Ising model on the pyrochlore lattice, with J₁, J₃, J₃′, J₄ and J₅

The infinite pyrochlore lattice has sites (0,0,0), (1,1,0), (1,0,1), (0,1,1), repeated with periods (2,2,0), (2,0,2) and (0,2,2), with metric R² = x² + y² + z². Each site has a spin σ = ±1, and H = Σ J σᵢσⱼ, counting each pair once, with couplings labelled by symmetry class.

class | R² | example | pairs per site
1 | 2 | (0,0,0) to (1,1,0) | 3
3 | 8 | (0,0,0) to (−2,2,0), no site at its midpoint | 3
3′ | 8 | (0,0,0) to (2,2,0), a site at its midpoint | 3
4 | 10 | (0,0,0) to (−3,1,0) | 6
5 | 14 | (0,0,0) to (3,2,1) | 12

Bound the ground-state energy per site, E₀, for (J₁, J₃, J₃′, J₄, J₅) = (3, 1, 1, −1, −1), (20, 4, 3, 1, 1), (8, −1, 1, −2, −1) and (−10, 2, 1, 1, 1).

With spatial averages C = ⟨σᵢσⱼ⟩, the energy per site is E = 3J₁C₁ + 3J₃C₃ + 3J₃′C₃′ + 6J₄C₄ + 12J₅C₅. An inequality that holds in every state of a small cluster can be averaged over all the cluster's symmetry images. That makes it a linear constraint on these moments in any configuration, periodic or not. Below, a, b, c, … are the values on a cluster's sites, in order, and brackets give the classes of their pairs. Each step adds a constraint that the last optimum violates, and minimizes E again. The steps were picked from a wider search, with the final certificate known.

For (3, 1, 1, −1, −1), E = 9C₁ + 3C₃ + 3C₃′ − 6C₄ − 12C₅. Term by term, E ≥ −33 at the moments (C₁, C₃, C₃′, C₄, C₅) = (−1, −1, −1, 1, 1).
On the triangle a (0,0,0), b (1,1,0), c (3,−2,1) [ab in class 1; ac, bc in 5], ⟨(a+b−c)²⟩ = 3 + 2C₁ − 4C₅ ≥ 1, as the sum is odd, so L₁ = 1 + C₁ − 2C₅ ≥ 0. It was −2 at the last optimum; now linear programming gives E ≥ −21 at (−1, −1, −1, 1, 0).
On the triangle a (3,−1,0), b (0,0,0), c (2,2,0) [bc in 3′; ab, ac in 4], (b+c−a)² ≥ 1 gives L₂ = 1 + C₃′ − 2C₄ ≥ 0. It was −2; now E ≥ −15 at (−1, −1, −1, 0, 0).
On (0,0,0), (−2,2,0), (−2,0,2) [all pairs in class 3], (a+b+c)² ≥ 1 gives L₃ = 1 + 3C₃ ≥ 0. It was −2; now E ≥ −13 at (−1, −1/3, −1, 0, 0).
On (0,0,0), (1,1,0), (1,0,1) [all pairs in class 1], (a+b+c)² ≥ 1 gives L₄ = 1 + 3C₁ ≥ 0. It was −2; now E ≥ −11 at (−1/3, −1/3, −1, 0, 1/3).
On (0,0,0), (1,1,0), (2,2,0) [ab, bc in 1; ac in 3′], (a+b+c)² ≥ 1 gives L₅ = 1 + 2C₁ + C₃′ ≥ 0. It was −2/3, but (−1/3, −1/3, −1/3, 1/3, 1/3) still reaches −11.
On a (0,0,0), b (1,1,0), c (1,0,1), d (0,1,1), e (3,2,1), f (2,3,1), g (3,1,2), k (1,3,2), l (2,1,3), m (1,2,3) [ab, ac, ad, bc, bd, cd, ef, eg, fk, gl, km, lm in 1; be, bf, cg, cl, dk, dm, ek, el, fg, fm, gm, kl in a further class 2, with R² = 6; bg, bk, ce, cm, df, dl, em, fl, gk in 3; bl, bm, cf, ck, de, dg in 4; ae, af, ag, ak, al, am in 5], ⟨(e+f+g+k+l+m−2a−b−c−d)²⟩ = 13 + 30C₁ − 6C₃ − 12C₄ − 24C₅ ≥ 1, so L₆ = 2 + 5C₁ − C₃ − 2C₄ − 4C₅ ≥ 0. It was −4/3; now E ≥ −51/5 at (−1/15, −1/3, −13/15, 1/15, 7/15).
On a (1,1,0), b (2,2,0), c (1,0,1), d (0,1,1), e (3,2,1), f (2,3,1), g (2,0,2), k (3,1,2), l (2,1,3), m (0,3,3) [ab, ac, ad, be, bf, cd, cg, ef, ek, gk, gl, kl in 1; ae, af, ag, bc, bd, bk, ck, cl, dg, eg, el, fk in 2; ak, bg, ce, df, dl, fl in 3; dm, fm, lm in 3′; al, bl, cf, de, dk, fg in 4; am, bm, cm, em, gm, km in 5], ⟨(a+b+c−d+e−f+g+k−l−2m)²⟩ = 13 + 12C₃ + 12C₃′ − 12C₄ − 24C₅ ≥ 1, so L₇ = 1 + C₃ + C₃′ − C₄ − 2C₅ ≥ 0. It was −6/5; now E ≥ −7 at (−1/3, −1/3, −1/3, 1/3, 0).
The certificate is E + 7 = (2/3)L₃ + (1/3)L₅ + (5/3)L₆ + (8/3)L₇, in which no term is negative. From above, a search of periodic cells suggests σ = −1 only where 2x + y ≡ 0, 3 mod 4 (8-site cell). Per cell 16 of 24, 16 of 24, 16 of 24, 32 of 48 and 32 of 96 pairs are antiparallel, and the moments are (−1/3, −1/3, −1/3, −1/3, 1/3), so E₀ = −7.
Relative to the ordering energy (a uniformly random configuration’s energy minus this one’s), 7, the gap went 371%, 200%, 114%, 86%, 57%, 57%, 46%, 0, and dropping one constraint reopens it to 14% (L₃), 57% (L₆) or 46% (L₇). Dropping just L₅ costs nothing. The simpler choice of σ = +1 everywhere has moments (1, 1, 1, 1, 1), so the certificate's nonzero terms are L₃ = 4 and L₅ = 4, and it lies (2/3)·4 + (1/3)·4 = 4 above the lower bound.

For (20, 4, 3, 1, 1), E = 60C₁ + 12C₃ + 9C₃′ + 6C₄ + 12C₅. With L₁ to L₇, E ≥ −45 at (−1/3, −1/3, −1/3, −1, −1).
On (3,1,−2), (0,0,0), (2,3,1) [all pairs in class 5], (a+b+c)² ≥ 1 gives L₈ = 1 + 3C₅ ≥ 0. It was −2; now E ≥ −37 at (−1/3, −1/3, −1/3, −1, −1/3).
On the sites of L₂, (a+b+c)² ≥ 1 gives L₉ = 1 + C₃′ + 2C₄ ≥ 0. It was −4/3; now E ≥ −33 at (−1/3, −1/3, −1/3, −1/3, −1/3).
On a (2,−2,0), b (3,−1,0), c (0,0,0), d (1,1,0), e (0,1,1) [ab, cd, ce, de in 1; ac, bd in 3; ad, bc in 4; ae, be in 5], ⟨(a+b+c+d+e)²⟩ = 5 + 8C₁ + 4C₃ + 4C₄ + 4C₅ ≥ 1, so L₁₀ = 1 + 2C₁ + C₃ + C₄ + C₅ ≥ 0. It was −2/3; now E ≥ −29 at (−1/3, −1/3, −1/3, 1/3, −1/3).
On a (2,1,−1), b (0,0,0), c (1,1,0), d (2,2,0), e (0,1,1) [ac, ad, bc, be, cd, ce in 1; ab, de in 2; ae, bd in 3′], ⟨(a+b+c+d+e)²⟩ = 5 + 12C₁ + 4C₃′ + 4C₂ ≥ 1, so 1 + 3C₁ + C₃′ + C₂ ≥ 0. On a (0,0,0), b (1,1,0), c (2,2,0), d (2,−1,1), e (3,1,2) [ab, bc in 1; ad, bd, ce, de in 2; be in 3; ac in 3′; cd in 4; ae in 5], ⟨(a+b+c−d+e)²⟩ = 5 + 4C₁ + 2C₃ + 2C₃′ − 2C₄ + 2C₅ − 4C₂ ≥ 1, so 2 + 2C₁ + C₃ + C₃′ − C₄ + C₅ − 2C₂ ≥ 0. Adding these two with weights 2 and 1 cancels C₂ and leaves L₁₁ = 4 + 8C₁ + C₃ + 3C₃′ − C₄ + C₅ ≥ 0. It was −2/3; now E ≥ −27 at (−1/3, −1/3, −1/3, 0, 0).
The certificate is E + 27 = 6L₄ + 9L₁₀ + 3L₁₁. Take σ = −1 only at (0,0,0), (0,1,1), (2,0,2), (1,3,2), (3,0,3), (0,3,3), (1,1,4), (1,0,5), with periods (4,0,0), (0,4,0), (2,2,4) (16-site cell). Per cell 32 of 48, 32 of 48, 32 of 48, 48 of 96 and 96 of 192 pairs are antiparallel, which matches the optimum, so E₀ = −27.
Relative to the ordering energy, 27, the gap went 67%, 37%, 22%, 7.4%, 0, and dropping one constraint reopens it to 16% (L₄), 22% (L₁₀) or 7.4% (L₁₁). For general couplings the multipliers are J₃ − 4J₅ on L₃, J₁ − 2J₃′ − 8J₅ on L₄, 3J₃′ + 9J₄ − 18J₅ on L₅, 3J₄ + 6J₅ on L₁₀ and 6J₅ − 3J₄ on L₁₁. Varying J₃ alone, the proof holds for J₃ ≥ 4.

For (8, −1, 1, −2, −1), E = 24C₁ − 3C₃ + 3C₃′ − 12C₄ − 12C₅. With L₁ to L₁₁, E ≥ −12 at (−1/3, 1, −1/3, 1/3, −1/3).
On a (0,0,0), b (1,1,0), c (2,2,0), d (1,0,1), e (0,1,1), f (3,2,1), g (2,3,1), k (2,0,2), l (3,1,2), m (0,2,2), o (1,3,2), p (2,1,3), r (1,2,3) [ab, ad, ae, bc, bd, be, cf, cg, de, dk, em, fg, fl, go, kl, kp, lp, mo, mr, or, pr in 1; bf, bg, bk, bm, cd, ce, cl, co, dl, dm, dp, ek, eo, er, fk, fo, fp, gl, gm, gr, kr, lr, mp, op in 2; bl, bo, ck, cm, df, dr, eg, ep, fr, gp, km, lo in 3; ac, ak, am in 3′; bp, br, cp, cr, dg, do, ef, el, fm, gk, ko, lm in 4; af, ag, al, ao, ap, ar in 5], ⟨(2a+2b+c+2d+2e−f−g+k−l+m−o−p−r)²⟩ = 25 + 60C₁ − 12C₃ + 12C₃′ − 36C₄ − 24C₅ ≥ 1, so L₁₂ = 2 + 5C₁ − C₃ + C₃′ − 3C₄ − 2C₅ ≥ 0. It was −4/3; now E ≥ −10 at (−1/3, −1/3, −1/3, 0, 1/6).
The certificate is E + 10 = (1/2)L₃ + (1/2)L₄ + (3/2)L₆ + 3L₁₂. Take σ = −1 only at (0,0,0), (2,2,0), (1,5,0), (0,1,1), (3,2,1), (1,4,1), (1,3,2), (0,3,3), with periods (2,0,2), (2,4,−2), (−2,4,2) (16-site cell). Per cell 32 of 48, 32 of 48, 16 of 48, 32 of 96 and 96 of 192 pairs are antiparallel, and the moments are (−1/3, −1/3, 1/3, 1/3, 0), so E₀ = −10.
Relative to the ordering energy, 10, the gap went 20%, 0, and dropping one constraint reopens it to 10% (L₃), 1.9% (L₄), 20% (L₆) or 20% (L₁₂). The simpler choice of σ = −1 only where 2x + y ≡ 0, 3 mod 4 (8-site cell) has moments (−1/3, −1/3, −1/3, −1/3, 1/3), so the certificate's nonzero term is L₁₂ = 2/3, and it lies 3·(2/3) = 2 above the lower bound.

For (−10, 2, 1, 1, 1), E = −30C₁ + 6C₃ + 3C₃′ + 6C₄ + 12C₅. With L₁ to L₁₂, E ≥ −39 at (1, −1/3, −1, 0, −1/3).
On the sites of L₅, (a−b+c)² ≥ 1 gives L₁₃ = 1 − 2C₁ + C₃′ ≥ 0. It was −2, but (1, −1/3, 1, −1, −1/3) still reaches −39.
On a (0,0,0), b (1,1,0), c (2,2,0), d (3,3,0), e (1,0,1), f (3,2,1), g (2,0,2), k (3,1,2), l (0,2,2), m (1,3,2), o (3,0,3), p (1,2,3), add these lines, whose means follow the arrows:
  −2(ab + ae + cd + df + go + ko + lm + lp + mp) − 8(be + cf + gk) − 14(bc + eg + fk) → −84C₁
  3(bm + cl + ep + fp + gl + km) + 2(bk + cg + ef) → 24C₃
  2(ac + ag + al + bd + dk + dm + eo + fo + op) → 18C₃′
  −(am + ap + dl + dp + lo + mo) → −6C₅
  3(bf + bg + ce + ck + ek + fg) − 3(bl + cm + el + fm + gp + kp) → 0, in class 2
Over 2¹² states the least sum is −48, so L₁₄ = 8 − 14C₁ + 4C₃ + 3C₃′ − C₅ ≥ 0. It was −4; now E ≥ −33 at (1, 2/3, 1, −1, −1/3).
On a (2,0,−2), b (3,1,−2), c (3,0,−1), d (2,1,−1), e (3,−1,0), f (0,0,0), g (4,0,0), k (1,1,0), l (2,2,0), m (3,3,0), o (2,−1,1), p (1,0,1), r (0,1,1), s (4,1,1), t (3,2,1), u (2,3,1), v (2,0,2), w (3,1,2), add:
  −(ac + bc + fp + mt + pr + tu) − 2(ad + bd + eo + fk + gs + kr + lm + lu + vw) − 3(ce + cg + op + pv + st + tw) − 4(cd + dk + dl + kl + kp + lt) → −66C₁
  do + ds + ek + gl + kw + lv → 6C₃
  2(ag + be + fv + mw + or + su) + al + bk + dr + du + fl + km → 18C₃′
  ao + ap + bs + bt + cf + cm + cv + cw + ef + et + gm + gp + ot + ps + pu + rt + rw + uv → 18C₄
  am + ar + bf + bu + fu + mr → 6C₅
Over 2¹⁸ states the least sum is −42, so L₁₅ = 7 − 11C₁ + C₃ + 3C₃′ + 3C₄ + C₅ ≥ 0. It was −11/3; now E ≥ −575/21 at (5/7, −1/3, 1, −31/63, −1/3).
On a (2,0,−2), b (0,2,−2), c (0,−1,−1), d (−1,0,−1), e (3,0,−1), f (2,1,−1), g (1,2,−1), k (0,3,−1), l (0,0,0), m (1,1,0), o (2,2,0), p (2,−1,1), r (1,0,1), s (0,1,1), t (−1,2,1), u (3,2,1), v (2,3,1), w (2,0,2), β (0,2,2), add:
  −(fg + fo + go + lr + ls + rs) − 4(af + bg + cl + dl + ef + gk + ou + ov + pr + rw + st + sβ) − 6(fm + gm + lm + mo + mr + ms) → −90C₁
  ab + al + bl + cf + cp + dg + dt + er + eu + fp + gt + ks + kv + ow + oβ + ru + sv + wβ → 18C₃
  ao + bo + cs + dr + eg + fk + fv + gu + lw + lβ + ps + rt − 2(fs + gr + lo) → 6C₃′
  ad + ap + ar + bc + bs + bt + ce + cg + df + dk + el + ew + fw + gβ + kl + kβ + op + ot + pu + rv + su + tv + uβ + vw → 24C₄
  2(ak + as + au + be + br + bv + co + ct + cw + do + dp + dβ + es + ev + ft + fβ + gp + gw + kr + ku + lu + lv + pβ + tw) → 48C₅
Over 2¹⁹ states the least sum is −66, so L₁₆ = 11 − 15C₁ + 3C₃ + C₃′ + 4C₄ + 8C₅ ≥ 0. It was −274/63; now E ≥ −43/2 at (1, 2/3, 1, 11/12, −1/3).
On a cluster of 19 sites, optimized weights (not listed), checked on all 2¹⁹ states, give L₁₇ = 12 − 17C₁ + 3C₃ − 2C₃′ + 3C₄ + 9C₅ ≥ 0. It was −21/4; now E ≥ −145/7 at (11/21, −5/21, 1/21, −1/3, −1/7).
The certificate is E + 145/7 = (14/17)L₁₃ + (6/17)L₁₄ + (3/119)L₁₅ + (162/119)L₁₆ + (19/119)L₁₇. Take σ = −1 only at (0,−2,−2), (3,1,−2), (1,3,−2), (0,−1,−1), (2,1,−1), (1,2,−1), (0,0,0), (1,1,0), (2,2,0), (3,3,0), (1,0,1), (0,1,1), (3,2,1), (2,3,1), (0,−2,2), (1,−1,2), (−2,0,2), (−1,1,2), (1,−2,3), (0,−1,3), (−1,0,3), (−2,1,3), (0,0,4), (1,0,5), with periods (4,4,0), (4,−4,0), (2,0,6) (48-site cell). Per cell 32 of 144, 80 of 144, 64 of 144, 192 of 288 and 320 of 576 pairs are antiparallel, and the moments are (5/9, −1/9, 1/9, −1/3, −1/9), so −145/7 ≤ E₀ ≤ −61/3. The gap, (6/17)·(2/9) + (162/119)·(2/9) = 8/21, comes from L₁₄ = 2/9 and L₁₆ = 2/9. The search did not close it.
Relative to the ordering energy, 61/3, the gap went 92%, 92%, 62%, 35%, 5.7%, 1.9%, and dropping one constraint widens it to 3.3% (L₁₃), 2.6% (L₁₄), 2.0% (L₁₅), 5.7% (L₁₆) or 5.7% (L₁₇). The simpler choice of σ = −1 only at (0,0,0), (1,1,0), (1,5,0), (1,0,1), (0,1,1), (0,2,2), (1,2,3), (0,3,3), with periods (2,0,2), (2,4,−2), (−2,4,2) (16-site cell) has moments (1/2, −1/3, 1/6, −1/2, 0), so the certificate's nonzero terms are L₁₃ = 1/6, L₁₄ = 1/6, L₁₅ = 1/6, L₁₆ = 2/3 and L₁₇ = 2/3, and it lies (14/17)·(1/6) + (6/17)·(1/6) + (3/119)·(1/6) + (162/119)·(2/3) + (19/119)·(2/3) = 17/14 above the lower bound.

The searches whose results were kept took 5 s.